Closed-form bounds for a C₁₆H₁₂ hydrocarbon with three hexagons in the Hubbard model

The molecule is C₁₆H₁₂, with the SMILES C=CC=C1C=CC2=CC=CC3=CC=CC1=C32. Its 16 carbons, numbered in that order, have one π orbital each, and the 18 bonds are 1–2–…–16, 4–15, 7–16 and 11–16. The Hamiltonian is H = −t Σ hᵢⱼ + U Σ nᵢ↑nᵢ↓, where hᵢⱼ = Σσ (c†ᵢσ cⱼσ + h.c.) hops along a bond. Here t = 1 and U = 4, so energies are in units of t.

We bracket E₀, the lowest energy of this finite lattice model with 16 π electrons, from the bond graph and its spectrum. Working figures are rounded, while bounds come from interval arithmetic.

Bounds are rounded outwards (lower ones down, upper ones up), and working figures to the nearest. Gaps and percentages come from the printed bounds.

The graph is bipartite, with the eight atoms 1, 3, 5, 7, 9, 11, 13 and 15 on one sublattice and eight on the other, so by Lieb's theorem the ground state has spin 0. Its adjacency matrix A has no zero eigenvalues, and the eigenvalues are ±x, where y = x² solves y⁸ − 18y⁷ + 128y⁶ − 468y⁵ + 954y⁴ − 1094y³ + 668y² − 180y + 9 = 0. So x = 2.4835, 1.9225, 1.7321, 1.4398, 1 (three times) and 0.2520. Dropping the repulsion gives E₀ ≥ −2Σx ≥ −21.660.

Langer and Mattis's bound splits H − 16 by spin, into two copies of Tσ + Σsᵢ(nᵢσ − ½), where Tσ is one spin's hopping and sᵢ = 2nᵢ,−σ − 1 = ±1 is conserved. With s the diagonal matrix of those signs, each is at least −½tr√(A² + 1 − (As + sA)). Changing sign on one sublattice reverses only the last term, so by concavity it can be dropped:
E₀ ≥ 16 − tr√(A² + 1) ≈ 16 − 2(2.6773 + 2.1670 + 2.0000 + 1.7530 + 3×1.4142 + 1.0313) = −11.7424, and the certified bound is E₀ ≥ −11.743.

Counting closed walks avoids the eigenvalues. From tr A² = 36, Jensen's inequality gives E₀ ≥ 16 − 16√(9/4 + 1) ≥ −12.845. The graph has 18 bonds, 25 two-bond paths, 36 three-bond paths, five three-armed stars and three 6-cycles, so tr A⁴ = 2×18 + 4×25 = 136 and tr A⁶ = 2×18 + 12×25 + 6×36 + 12×5 + 12×3 = 648. The Gauss rule with these moments of y = x² has nodes at the roots of 55y² − 342y + 302, 1.0657 and 5.1525, with weights 11.3634 and 4.6366. It can only overestimate √(y + 1), whose fourth derivative is negative, so E₀ ≥ −11.833, which recovers 92% of the 1.102 that Jensen lost.

For upper bounds, let the two spins fill the negative levels of −A with opposite staggered potentials ±Δ. At Δ = 1.5, with ω = √(x² + Δ²), each eigenvalue ±x contributes −x²/ω to the hopping energy and Δ/ω to the total staggered moment.

x | eigenvalues | ω | x²/ω | Δ/ω
2.4835 | 2 | 2.9013 | 2.1259 | 0.5170
1.9225 | 2 | 2.4384 | 1.5158 | 0.6152
1.7321 | 2 | 2.2913 | 1.3094 | 0.6547
1.4398 | 2 | 2.0792 | 0.9970 | 0.7214
1.0000 | 6 | 1.8028 | 0.5547 | 0.8320
0.2520 | 2 | 1.5210 | 0.0418 | 0.9862

The hopping energy is −15.3080, and the moment per atom is m = 0.74881. Each atom's double occupancy is (1 − mᵢ²)/4, and uneven moments only lower the total, so this spin-density wave's repulsion is at most 16(1 − m²) ≈ 7.0285, and E₀ ≤ −8.279. A self-consistent unrestricted determinant reaches −8.315, with |n↑ − n↓| = 0.88 (1), 0.78 (3), 0.77 (5, 6, 8, 10, 12, 14), 0.76 (2, 9, 13), 0.68 (4, 15) and 0.67 (7, 11, 16) on the atoms in brackets.

The free determinant Φ can also be mixed with Σ(nᵢ↑ − ½)(nᵢ↓ − ½)Φ. Φ's bond orders pᵢⱼ = (sign A)ᵢⱼ are 0.839 (1–2), 0.527 (2–3), 0.667 (3–4), 0.497 (4–5), 0.427 (4–15), 0.783 (5–6), 0.482 (6–7), 0.615 (7–8), 0.520 (7–16), 0.640 (8–9), 0.698 (9–10), 0.551 (10–11), 0.553 (11–12), 0.526 (11–16), 0.702 (12–13), 0.636 (13–14), 0.630 (14–15) and 0.536 (15–16). Before rounding, they have Σp⁴ = 2.897 over all pairs and Σp³ = 4.292 over bonds. By Wick's theorem the new state has norm² v = (16 + 2×2.897)/16 = 1.362, and lies (21.660 + 2×4.292)/(4v) = 5.551 above Φ. This two-state mixture has about −5.660 + 2.7755 − √(2.7755² + 16v), and gives E₀ ≤ −8.315.

A product of singlets puts the six-electron ground state on the hexagon {7, 8, 9, 10, 11, 16} (at most −3.6687) and the two-electron one on 1–2, 3–4, 5–6, 12–13 and 14–15 (2 − √8 = −0.8284 each). The other seven bonds average to zero, so E₀ ≤ −7.810.

With the unrestricted determinant, −11.743 ≤ E₀ ≤ −8.315, a gap of 41% of that state's binding energy from separate atoms. The ground state is also a trial state at any other U′, with energy E₀ + (U′ − 4)D, where D = Σ⟨nᵢ↑nᵢ↓⟩. Langer and Mattis's bound is −19.800 at U′ = 0.5 and −5.306 at U′ = 12.5, so (−5.306 + 8.315)/8.5 ≤ D ≤ (−8.315 + 19.800)/3.5. The mean double occupancy D/16 therefore lies between 0.022 and 0.206.